Anticommuting sets for the Ising model in a tilted field on the complete bipartite graph of 2 + 3 sites

Each site has a spin ½ with Pauli matrices X, Y, Z, and a string is a product of these. Enclose the lowest eigenvalue E₀ of
  (a) H = −4Z₁Z₃ − 4Z₁Z₄ − 4Z₁Z₅ − 4Z₂Z₃ − 4Z₂Z₄ − 4Z₂Z₅ − 2X₁ − 2X₂ − X₃ − X₄ − X₅ − Z₁ − Z₂ − Z₃ − Z₄ − Z₅
  (b) H = −Z₁Z₃ − Z₁Z₄ − Z₁Z₅ − Z₂Z₃ − Z₂Z₄ − Z₂Z₅ − 4X₁ − 4X₂ − 3X₃ − 3X₄ − 3X₅ − Z₁ − Z₂ − 2Z₃ − 2Z₄ − 2Z₅

Bounds are rounded outwards (lower ones down, upper ones up). Percentages come from the rounded numbers as printed.

(a) Giving each term its own lowest eigenvalue, E₀ ≥ −36. These terms anticommute:
  Z₁Z₃ with X₁, X₃
  Z₁Z₄ with X₁, X₄
  Z₁Z₅ with X₁, X₅
  Z₂Z₃ with X₂, X₃
  Z₂Z₄ with X₂, X₄
  Z₂Z₅ with X₂, X₅
  X₁ with Z₁
  X₂ with Z₂
  X₃ with Z₃
  X₄ with Z₄
  X₅ with Z₅
A sum Σ aP of mutually anticommuting strings squares to Σ a², so it is at least −√(Σ a²). Splitting the terms into such groups,
  −2X₁ − 4Z₁Z₃ ≥ −√(4 + 16) = −2√5
  −2X₂ − 4Z₂Z₄ ≥ −√(4 + 16) = −2√5
  −X₃ − 4Z₂Z₃ ≥ −√(1 + 16) = −√17
  −X₄ − 4Z₁Z₄ ≥ −√(1 + 16) = −√17
  −X₅ − 4Z₂Z₅ ≥ −√(1 + 16) = −√17
  −Z₁ − Z₂ − Z₃ − Z₄ − Z₅ − 4Z₁Z₅ ≥ −9 (term by term)
and E₀ ≥ −9 − 4√5 − 3√17 ≥ −30.3136.

Putting a = ⟨P⟩ gives Σ⟨P⟩² ≤ 1 on any such set. These inequalities can be added with weights, even where the sets overlap. The weighted sets
  1 × {X₁, Z₁}
  1 × {X₂, Z₂}
  1 × {X₃, Z₃}
  4 × {Z₁Z₃, X₁}
  1 × {Z₂Z₃, X₂}
  3 × {Z₂Z₃, X₃}
  1 × {X₄, Z₄}
  2 × {Z₁Z₄, X₁}
  2 × {Z₁Z₄, X₄}
  2 × {Z₂Z₄, X₂}
  2 × {Z₂Z₄, X₄}
  1 × {X₅, Z₅}
  1 × {Z₁Z₅, X₁}
  3 × {Z₁Z₅, X₅}
  4 × {Z₂Z₅, X₂}
add up to 4⟨Z₁Z₃⟩² + 4⟨Z₁Z₄⟩² + 4⟨Z₁Z₅⟩² + 4⟨Z₂Z₃⟩² + 4⟨Z₂Z₄⟩² + 4⟨Z₂Z₅⟩² + 8⟨X₁⟩² + 8⟨X₂⟩² + 4⟨X₃⟩² + 5⟨X₄⟩² + 4⟨X₅⟩² + ⟨Z₁⟩² + ⟨Z₂⟩² + ⟨Z₃⟩² + ⟨Z₄⟩² + ⟨Z₅⟩² ≤ 29. By Cauchy–Schwarz, with each squared coupling divided by its coefficient in that sum,
  ⟨H⟩² ≤ 29·(16/4 + 16/4 + 16/4 + 16/4 + 16/4 + 16/4 + 4/8 + 4/8 + 1/4 + 1/5 + 1/4 + 1 + 1 + 1 + 1 + 1) = 8903/10,
so E₀ ≥ −29.8379.

For an upper bound, take the state with Z₁ = Z₂ = Z₃ = Z₄ = Z₅ = 1. Only products of the fixed strings have nonzero means, so ⟨Z₁Z₃⟩ = ⟨Z₁Z₄⟩ = ⟨Z₁Z₅⟩ = ⟨Z₂Z₃⟩ = ⟨Z₂Z₄⟩ = ⟨Z₂Z₅⟩ = 1, ⟨X₁⟩ = ⟨X₂⟩ = ⟨X₃⟩ = ⟨X₄⟩ = ⟨X₅⟩ = 0. This gives ⟨H⟩ = −4 − 4 − 4 − 4 − 4 − 4 − 1 − 1 − 1 − 1 − 1 = −29.

Hence −29.8379 ≤ E₀ ≤ −29, a gap of 2.9% of the trial energy's depth below the spectrum's mean (at 0). Numerically (uncertified) E₀ ≈ −29.4748, so the upper bound has 57% of the slack. In the numerical ground state the sets have Σ⟨P⟩² ≈ 1.00, 1.00, 1.00, 0.99, 0.99, 0.98, 1.00, 0.99, 0.98, 0.99, 0.98, 1.00, 0.99, 0.98, 0.99. Equality in the bound would need, among other things, ⟨X₁⟩ ≈ 0.24, ⟨X₂⟩ ≈ 0.24 and ⟨X₃⟩ ≈ 0.24, where that state has 0.15, 0.15 and 0.11.

(b) Term by term, E₀ ≥ −31. Grouping the terms,
  −4X₁ − Z₁ ≥ −√(16 + 1) = −√17
  −4X₂ − Z₂ ≥ −√(16 + 1) = −√17
  −3X₃ − 2Z₃ ≥ −√(9 + 4) = −√13
  −3X₄ − 2Z₄ ≥ −√(9 + 4) = −√13
  −3X₅ − 2Z₅ ≥ −√(9 + 4) = −√13
  −Z₁Z₃ − Z₂Z₃ − Z₁Z₄ − Z₂Z₄ − Z₁Z₅ − Z₂Z₅ ≥ −6 (term by term)
and E₀ ≥ −6 − 3√13 − 2√17 ≥ −25.0629.

The weighted sets
  3 × {X₁, Z₁}
  3 × {X₂, Z₂}
  6 × {X₃, Z₃}
  3 × {Z₁Z₃, X₁}
  2 × {Z₂Z₃, X₂}
  1 × {Z₂Z₃, X₃}
  6 × {X₄, Z₄}
  2 × {Z₁Z₄, X₁}
  1 × {Z₁Z₄, X₄}
  2 × {Z₂Z₄, X₂}
  1 × {Z₂Z₄, X₄}
  6 × {X₅, Z₅}
  2 × {Z₁Z₅, X₁}
  1 × {Z₁Z₅, X₅}
  3 × {Z₂Z₅, X₂}
add up to 3⟨Z₁Z₃⟩² + 3⟨Z₁Z₄⟩² + 3⟨Z₁Z₅⟩² + 3⟨Z₂Z₃⟩² + 3⟨Z₂Z₄⟩² + 3⟨Z₂Z₅⟩² + 10⟨X₁⟩² + 10⟨X₂⟩² + 7⟨X₃⟩² + 8⟨X₄⟩² + 7⟨X₅⟩² + 3⟨Z₁⟩² + 3⟨Z₂⟩² + 6⟨Z₃⟩² + 6⟨Z₄⟩² + 6⟨Z₅⟩² ≤ 42. By Cauchy–Schwarz,
  ⟨H⟩² ≤ 42·(1/3 + 1/3 + 1/3 + 1/3 + 1/3 + 1/3 + 16/10 + 16/10 + 9/7 + 9/8 + 9/7 + 1/3 + 1/3 + 4/6 + 4/6 + 4/6) = 9713/20,
so E₀ ≥ −22.0375.

For an upper bound, take these blocks side by side (unnormalized, with Z = 1 on ↑):
  2|↑⟩ + |↓⟩ on site 1, with ⟨X₁⟩ = 4/5, ⟨Z₁⟩ = 3/5
  2|↑⟩ + |↓⟩ on site 2, with ⟨X₂⟩ = 4/5, ⟨Z₂⟩ = 3/5
  5|↑⟩ + 2|↓⟩ on site 3, with ⟨X₃⟩ = 20/29, ⟨Z₃⟩ = 21/29
  5|↑⟩ + 2|↓⟩ on site 4, with ⟨X₄⟩ = 20/29, ⟨Z₄⟩ = 21/29
  5|↑⟩ + 2|↓⟩ on site 5, with ⟨X₅⟩ = 20/29, ⟨Z₅⟩ = 21/29
A term's mean is the product of its parts' means in the blocks. This gives ⟨H⟩ = −(3/5)·(21/29) − (3/5)·(21/29) − (3/5)·(21/29) − (3/5)·(21/29) − (3/5)·(21/29) − (3/5)·(21/29) − 4·(4/5) − 4·(4/5) − 3·(20/29) − 3·(20/29) − 3·(20/29) − 3/5 − 3/5 − 2·(21/29) − 2·(21/29) − 2·(21/29) = −602/29 ≤ −20.7586.

Hence −22.0375 ≤ E₀ ≤ −20.7586, a gap of 6.2% of the trial energy's depth below the spectrum's mean (at 0). Numerically E₀ ≈ −20.8689, so the lower bound has 91% of the slack. In the ground state the sets have Σ⟨P⟩² ≈ 0.99, 0.99, 0.99, 0.85, 0.85, 0.70, 0.99, 0.85, 0.70, 0.85, 0.70, 0.99, 0.85, 0.70, 0.85. Equality in the bound would need, among other things, ⟨X₃⟩ ≈ 0.82, ⟨X₅⟩ ≈ 0.82 and ⟨Z₁Z₃⟩ ≈ 0.64, where that state has 0.69, 0.69 and 0.47.